The three lowest ¹D° levels of C⁴⁺, with the repulsion screened at κ = 1.5

Two electrons move in continuous space around a fixed nucleus of charge 6. In atomic units,
H = p₁²/2 + p₂²/2 − 6/r₁ − 6/r₂ + exp(−1.5r₁₂)/r₁₂.
The ¹D° sector has L = 2, odd parity and symmetry in the positions of 1 and 2. It has no s orbitals, so its continuum starts at E∞ = −4.5, the 2p energy of C⁵⁺. Enclose its lowest levels E₁ ≤ E₂ ≤ E₃, relative to the binding energies Bₖ = E∞ − Eₖ, taking the bound on E₄ from a homotopy.

Bounds and the final ranges are rounded outwards (lower ends down, upper ends up), but Ritz values along the path to the nearest. Gaps, shortfalls and margins come from the printed numbers, unless stated otherwise.

The start. Dropping exp(−1.5r₁₂)/r₁₂ leaves the hydrogenic H(0), whose lowest ¹D° levels are at least −6.5000 (2p3d), −5.6250 (2p4d), −5.2200 (2p5d), −5.0000 (2p6d), −4.8674 (2p7d), −4.7813 (2p8d), −4.7223 (2p9d), −4.6800 (2p10d), −4.6488 (2p11d) and −4.6250 (2p12d).

The homotopy. H(t) = H(0) + t × exp(−1.5r₁₂)/r₁₂ increases with t, so a lower bound on a level holds for all later t. Each step picks a t at which level j is still under the known bound ρ on level j + 1, and bounds level j by Temple's inequality, Eⱼ ≥ ⟨H⟩ − σ²/(ρ − ⟨H⟩), for a function of 170 terms with variance σ². It starts from H(0)'s level 5, and rounds each bound down:
t | known | ⟨H(t)⟩ | σ² | new
1 | E₅ ≥ −4.8674 | −4.99507 | 1.14e-6 | E₄ ≥ −4.9951
So the index falls from 5 to 4, and that level's Ritz value at t = 1 is −4.9951.

The lowest Ritz values along the path, in the homotopy's space of 170 terms:
t | E₁ | E₂ | E₃ | E₄
0 | −6.5000 | −5.6250 | −5.2200 | −5.0000
0.25 | −6.4859 | −5.6203 | −5.2178 | −4.9987
0.5 | −6.4722 | −5.6157 | −5.2156 | −4.9975
0.75 | −6.4587 | −5.6112 | −5.2134 | −4.9963
1 | −6.4455 | −5.6067 | −5.2112 | −4.9951

Temple and Lehmann. Take the bound on E₄ as ρ = −4.9951. No level lies between E₃ and ρ, so (H − E₃)(H + 4.9951) ≥ 0. Any ψ with ⟨H⟩ < −4.9951 and variance σ² then gives E₃ ≥ ⟨H⟩ − σ²/(−4.9951 − ⟨H⟩). Temple's bound uses the third Rayleigh–Ritz function, and Lehmann's the function that maximizes the right-hand side, among
ψ = [Aw₂P(Ω) + Aw₁P(Ω − 2)] exp(−3r₁ − 1.3r₂) + Aw₂P(Ω − 2) exp(−4.5r₁ − 4.5r₂) + (1 ↔ 2),
where wⱼ = xⱼ + iyⱼ, A = w₁z₂ − z₁w₂, and each P(n) is any polynomial of degree n in r₁, r₂, r₁₂ (absent for n < 0). The table gives the Ritz upper bound, that function's variance, the two lower bounds, and the gap from Lehmann to Ritz.
Ω | terms | Ritz | σ² | Temple | Lehmann | gap/B₃ | seconds
1 | 4 | −3.05 | 3.81 | – | – | – | 0.07
2 | 12 | −5.193 | 0.0363 | −5.38 | −5.270 | 0.11 | 0.2
3 | 28 | −5.2110 | 7.86e-4 | −5.2147 | −5.2123 | 0.0018 | 0.4
4 | 55 | −5.211242 | 9.50e-5 | −5.21169 | −5.21143 | 2.6e-4 | 0.7
5 | 96 | −5.2112485 | 8.41e-6 | −5.211288 | −5.211275 | 3.7e-5 | 2
6 | 154 | −5.21124879 | 1.07e-6 | −5.2112538 | −5.2112520 | 4.5e-6 | 4
Up to Ω = 1 the Ritz value exceeds −4.9951, so no lower bound is given. Interval arithmetic certifies −5.2112520 ≤ E₃ ≤ −5.21124879, and the upper bound gives the scale B₃ ≈ 0.7112.

A certificate of 10 terms:
ψ = (1 − 0.623r₂ + 0.0188r₁₂ − 0.0106r₂r₁₂ + 0.0236r₂³ + 0.00065r₂r₁₂²) Aw₂ exp(−3r₁ − 1.3r₂) + (−0.00388) Aw₁ exp(−3r₁ − 1.3r₂) + (−0.481r₂ − 0.226r₁ + 0.36r₁₂) Aw₂ exp(−4.5r₁ − 4.5r₂) + (1 ↔ 2)
has ⟨H⟩ ≈ −5.21072 and σ² ≈ 4.24e-4. Subtracting 4.24e-4/0.21562 gives E₃ ≥ −5.2127, which is 0.0020 B₃ short of the upper bound. Refitting without each term in turn, with unrounded coefficients, multiplies the shortfall by 170, 200, 1.6, 1.5, 270, 1.3, 1.2, 1.5, 1.1, 1.6.

Uncertified moments of three trial functions for E₃, where a cusp is the mean logarithmic slope of ψ/A at contact:
function | Ritz, Ω = 2 | Lehmann, Ω = 2 | Ritz, Ω = 6
⟨r₁⟩ = ⟨r₂⟩ | 2.935 | 2.905 | 3.328
⟨r₁₂⟩ | 5.141 | 5.082 | 5.904
⟨1/r₁₂⟩ | 0.2658 | 0.2735 | 0.2178
cusp in r₁ (Kato's value: −3) | −2.974 | −2.990 | −3.000

Level 2. The lower bound on E₃, rounded down, now serves as ρ = −5.212, with
ψ = [Aw₂P(Ω) + Aw₁P(Ω − 2)] exp(−3r₁ − 1.6r₂) + Aw₂P(Ω − 2) exp(−4.5r₁ − 4.5r₂) + (1 ↔ 2).
Ω | terms | Ritz | σ² | Temple | Lehmann | gap/B₂ | seconds
1 | 4 | −5.589 | 0.0230 | −5.651 | −5.650 | 0.055 | 0.06
2 | 12 | −5.6066 | 9.00e-4 | −5.6089 | −5.6085 | 0.0017 | 0.2
3 | 28 | −5.606728 | 2.31e-4 | −5.60732 | −5.60713 | 3.6e-4 | 0.4
4 | 55 | −5.6067387 | 3.92e-5 | −5.606839 | −5.606812 | 6.6e-5 | 0.8
5 | 96 | −5.6067400 | 5.58e-6 | −5.606755 | −5.606751 | 9.9e-6 | 2
6 | 154 | −5.6067402 | 6.54e-7 | −5.6067419 | −5.6067415 | 1.2e-6 | 3
So −5.6067415 ≤ E₂ ≤ −5.6067402, and the upper bound gives the scale B₂ ≈ 1.107.

A certificate of 9 terms:
ψ = (1 − 0.32r₂ + 0.066r₁₂ − 0.086r₂² − 0.027r₂r₁₂ − 0.0089r₁₂² + 0.0034r₂r₁₂²) Aw₂ exp(−3r₁ − 1.6r₂) + (−0.0092) Aw₁ exp(−3r₁ − 1.6r₂) + (0.1r₁₂) Aw₂ exp(−4.5r₁ − 4.5r₂) + (1 ↔ 2)
has ⟨H⟩ ≈ −5.606335 and σ² ≈ 4.34e-4. Subtracting 4.34e-4/0.394335 gives E₂ ≥ −5.60744, which is 6.3e-4 B₂ short of the upper bound. Refitted without each term in turn, the shortfall grows by factors of 99, 13, 4.1, 17, 2.3, 1.7, 2.2, 1.4, 1.2.

What mattered for E₂. With the space at Ω = 5 restricted in one way at a time, the unrounded bounds lie this far from the unrounded Ritz value at Ω = 6, in units of B₂:
restriction | terms | Ritz above | Lehmann below
full space | 96 | 1.4e-7 | 9.0e-6
without exp(−4.5r₁ − 4.5r₂) | 76 | 1.2e-6 | 4.8e-5
no r₁₂ in P | 41 | 8.2e-5 | 0.0013
even powers of r₁₂ in P | 60 | 1.6e-5 | 7.4e-4
P linear in r₁₂ | 68 | 3.9e-6 | 2.1e-4
P quadratic in r₁₂ | 84 | 3.7e-7 | 2.7e-5
only the factor Aw₂ | 76 | 1.6e-7 | 9.6e-6

Level 1. The lower bound on E₂, rounded down, now serves as ρ = −5.607, with
ψ = [Aw₂P(Ω) + Aw₁P(Ω − 2)] exp(−3r₁ − 2.2r₂) + Aw₂P(Ω − 2) exp(−4.5r₁ − 4.5r₂) + (1 ↔ 2).
Ω | terms | Ritz | σ² | Temple | Lehmann | gap/B₁ | seconds
0 | 1 | −6.4117 | 0.0698 | −6.499 | −6.499 | 0.045 | 0.03
1 | 4 | −6.44478 | 0.00358 | −6.4491 | −6.4475 | 0.0014 | 0.06
2 | 12 | −6.44546 | 3.27e-4 | −6.44586 | −6.44576 | 1.5e-4 | 0.2
3 | 28 | −6.445478 | 6.29e-5 | −6.445554 | −6.445535 | 2.9e-5 | 0.4
4 | 55 | −6.44548016 | 1.165e-5 | −6.445495 | −6.445491 | 5.6e-6 | 0.9
5 | 96 | −6.44548048 | 1.81e-6 | −6.4454827 | −6.4454822 | 8.8e-7 | 2
So −6.4454822 ≤ E₁ ≤ −6.44548048, and the upper bound gives the scale B₁ ≈ 1.945.

A certificate of 8 terms:
ψ = (1 + 0.22r₂ + 0.13r₁₂ + 0.06r₂² − 0.016r₁r₂ + 0.017r₁r₁₂ − 0.043r₁₂² + 0.0044r₁₂³) Aw₂ exp(−3r₁ − 2.2r₂) + (1 ↔ 2)
has ⟨H⟩ ≈ −6.445462 and σ² ≈ 1.55e-4. Subtracting 1.55e-4/0.838462 gives E₁ ≥ −6.44565, which is 8.7e-5 B₁ short of the upper bound. Refitted without each term in turn, the shortfall grows by factors of 580, 18, 11, 5.1, 1.7, 1.8, 4.2, 2.0.

Where the slack in E₁ is. By quadrature, each range of the larger distance holds these shares of the Ritz function's probability and variance:
max(r₁, r₂) | probability at Ω = 4 | σ² at Ω = 2 | σ² at Ω = 4
below 0.3 | < 0.1% | 0.9% | 0.1%
0.3 to 0.8 | 2.0% | 35.4% | 17.7%
0.8 to 2 | 63.4% | 51.5% | 67.7%
2 to 5 | 34.6% | 12.0% | 14.1%
above 5 | < 0.1% | 0.2% | 0.4%

What the starting level buys:
start at t = 0 | steps in t | E₄ ≥ | margin over E₃'s upper bound, in B₃
E₄ ≥ −5 | none | −5 | 0.30
E₅ ≥ −4.8674 | 1 | −4.9951 | 0.30
E₆ ≥ −4.7813 | 1, 1 | −4.9951 | 0.30
E₇ ≥ −4.7223 | 1, 1, 1 | −4.9951 | 0.30
E₈ ≥ −4.68 | 1, 1, 1, 1 | −4.9951 | 0.30
E₉ ≥ −4.6488 | 1, 1, 1, 1, 1 | −4.9951 | 0.30
E₁₀ ≥ −4.625 | 1, 1, 1, 1, 1, 1 | −4.9951 | 0.30

What follows. One unit of energy is about 27.211 eV, and the approximate values come from the lower ends. The last 2 columns show how far each lower bound falls short of the best upper one, divided by that level's scale.
k | Bₖ | ≈ Bₖ in eV | H(0) | Lehmann
1 | 1.94548048 to 1.94548220 | 52.9 | 0.028 | 8.8e-7
2 | 1.1067402 to 1.1067415 | 30.1 | 0.016 | 1.2e-6
3 | 0.71124879 to 0.71125200 | 19.4 | 0.012 | 4.5e-6
The fourth ¹D° level is bound by at most 0.50.